Barta bounds for the odd (0,0) level of charges 3 and 1 in a plane at R = 1.5

An electron in ℝ² has H = −½Δ − 3/r_A − 1/r_B in atomic units, with A and B fixed 1.5 apart. With ξ = (r_A+r_B)/1.5 and η = (r_B−r_A)/1.5, the odd (0,0) state is y f(ξ)g(η), y being the coordinate across the axis, where f has no node and g has no node. We enclose its energy E without any integral.

Bounds are rounded outwards (lower ones down, upper ones up). Gaps come from the printed bounds.

The atomic ψ = y exp(−2r_A) has Hψ/ψ = −2 − 1/r_B, which has no floor. With both cusps, y exp(−2r_A − (2/3)r_B) has Hψ/ψ = −20/9 − (4/3)cos θ, where AB subtends θ at the electron, so −32/9 ≤ E ≤ −8/9.

For E = −(8/9)p², 2r_Ar_B(H−E) acts on fg as the sum of
X = −(ξ²−1)∂² − 3ξ∂ + p²(ξ²−1) − 6ξ and Y = −(1−η²)∂² + 3η∂ + p²(1−η²) − 3η.
X's lowest eigenvalue α and Y's lowest β grow with p and cancel at this level, so α + β ≥ 0 at some p proves E ≥ −(8/9)p². By Barta's inequality they lie within the ranges of Xf/f and Yg/g for positive trial functions.

From below, take p = 1.73, t = (ξ−1)/(ξ+1) in [0,1), and f = (ξ+1)^(0.24) e^(−1.73ξ)h(t). Then Xf/f has the term (3.46×1.74 − 6)ξ ≥ 0.0204, and the rest is −1.1904 − 0.1776t − [t(1−t)²h″ + (1.5 − 8.44t + 0.02t²)h′]/h. Put h = exp(∫v dt) with v = 0.02. That makes the rest
−1.2204 − 0.0092t + 0.0004t² − 0.0004t³,
which runs from −1.2204 at t = 0 to −1.2296 at 1. Adding the ξ term's 0.0204, α ≥ −1.210.
Put g = exp(∫v dη) with v = 1.15 + 0.41η − 0.15η². Then Yg/g = 2.9929 − 3η − 2.9929η² − (1−η²)(1.7325 + 0.643η − 0.1769η² − 0.123η³ + 0.0225η⁴) + 3η(1.15 + 0.41η − 0.15η²)
= 1.2604 − 0.193η + 0.1465η² + 0.316η³ − 0.1994η⁴ − 0.123η⁵ + 0.0225η⁶,
whose turning and end values are 1.2300 at η = −1, 1.3469 at −0.55, 1.2205 at 0.38, 1.2461 at 0.84 and 1.2300 at 1. So β ≥ 1.220, α + β ≥ 0.01, and E ≥ −(8/9)(1.73)² ≥ −2.661. Here and below, coefficients are shown rounded, but each step and value uses the exact ones.

From above, take p = 1.715, and f = (ξ+1)^(0.24) e^(−1.715ξ)h(t). Then Xf/f has the term (3.43×1.74 − 6)ξ ≤ −0.0318, and the rest is −1.1832 − 0.1776t − [t(1−t)²h″ + (1.5 − 8.38t + 0.02t²)h′]/h. Put h = exp(∫v dt) with v = 0.02. That makes the rest
−1.2132 − 0.0104t + 0.0004t² − 0.0004t³,
which runs from −1.2132 at t = 0 to −1.2236 at 1. Adding the ξ term's −0.0318, α ≤ −1.245.
Put g = exp(∫v dη) with v = 1.18 + 0.32η − 0.1η². Then Yg/g = 2.9412 − 3η − 2.9412η² − (1−η²)(1.7124 + 0.5552η − 0.1336η² − 0.064η³ + 0.01η⁴) + 3η(1.18 + 0.32η − 0.1η²)
= 1.2288 − 0.0152η − 0.1352η² + 0.3192η³ − 0.1436η⁴ − 0.064η⁵ + 0.01η⁶,
whose turning and end values are 0.7200 at η = −1, 1.2292 at −0.05, 1.2165 at 0.51, 1.2174 at 0.71 and 1.2000 at 1. So β ≤ 1.230, α + β ≤ −0.015, and E ≤ −(8/9)(1.715)² ≤ −2.614.

At p = 1.73, α's floor −1.210 becomes −1.35 without the coefficient 0.02. At p = 1.73, β's floor 1.220 becomes −2.22 without the coefficient 1.15, 0.00 without the coefficient 0.41 and 0.78 without the coefficient −0.15. Without (ξ+1)^(0.24), Xf/f would fall like −0.81ξ and give no bound.

Tuning p and the polynomials in the two exponents, of the listed degrees in t and η, gives these bounds on E. It starts from a fit to the finite-difference results below. The slack is how far the floors lie under α and β at the true p.
degrees | lower | upper | gap/(−E) | slack under α, β | time
0, 0 | −6.92 | −1.60 | 202% | 0.1, 4 | 4 ms
0, 1 | −3.56 | −2.56 | 38% | 0.1, 1 | 30 ms
1, 2 | −2.702 | −2.617 | 3.2% | 5×10⁻⁶, 0.1 | 60 ms
1, 3 | −2.646 | −2.633 | 0.49% | 5×10⁻⁶, 0.02 | 70 ms
2, 4 | −2.63720 | −2.63649 | 0.027% | 4×10⁻⁶, 0.0007 | 50 ms
3, 6 | −2.63696 | −2.63681 | 0.0057% | <10⁻⁶, 0.0001 | 70 ms
4, 8 | −2.6368932 | −2.6368901 | 0.00012% | <10⁻⁶, 4×10⁻⁶ | 0.1 s

Finite differences, uncertified, give E ≈ −2.63689 and α = −β ≈ −1.228. At degree 3, the best Yg/g touches its floor at −1.00 (weight 0.04), 0.42 (weight 0.72) and 1.00 (weight 0.24), the weights being the Lagrange multipliers of the search for the highest floor. As a distribution these have ⟨η⟩ = 0.50 and ⟨η²⟩ = 0.41, against the true 0.51 and 0.40.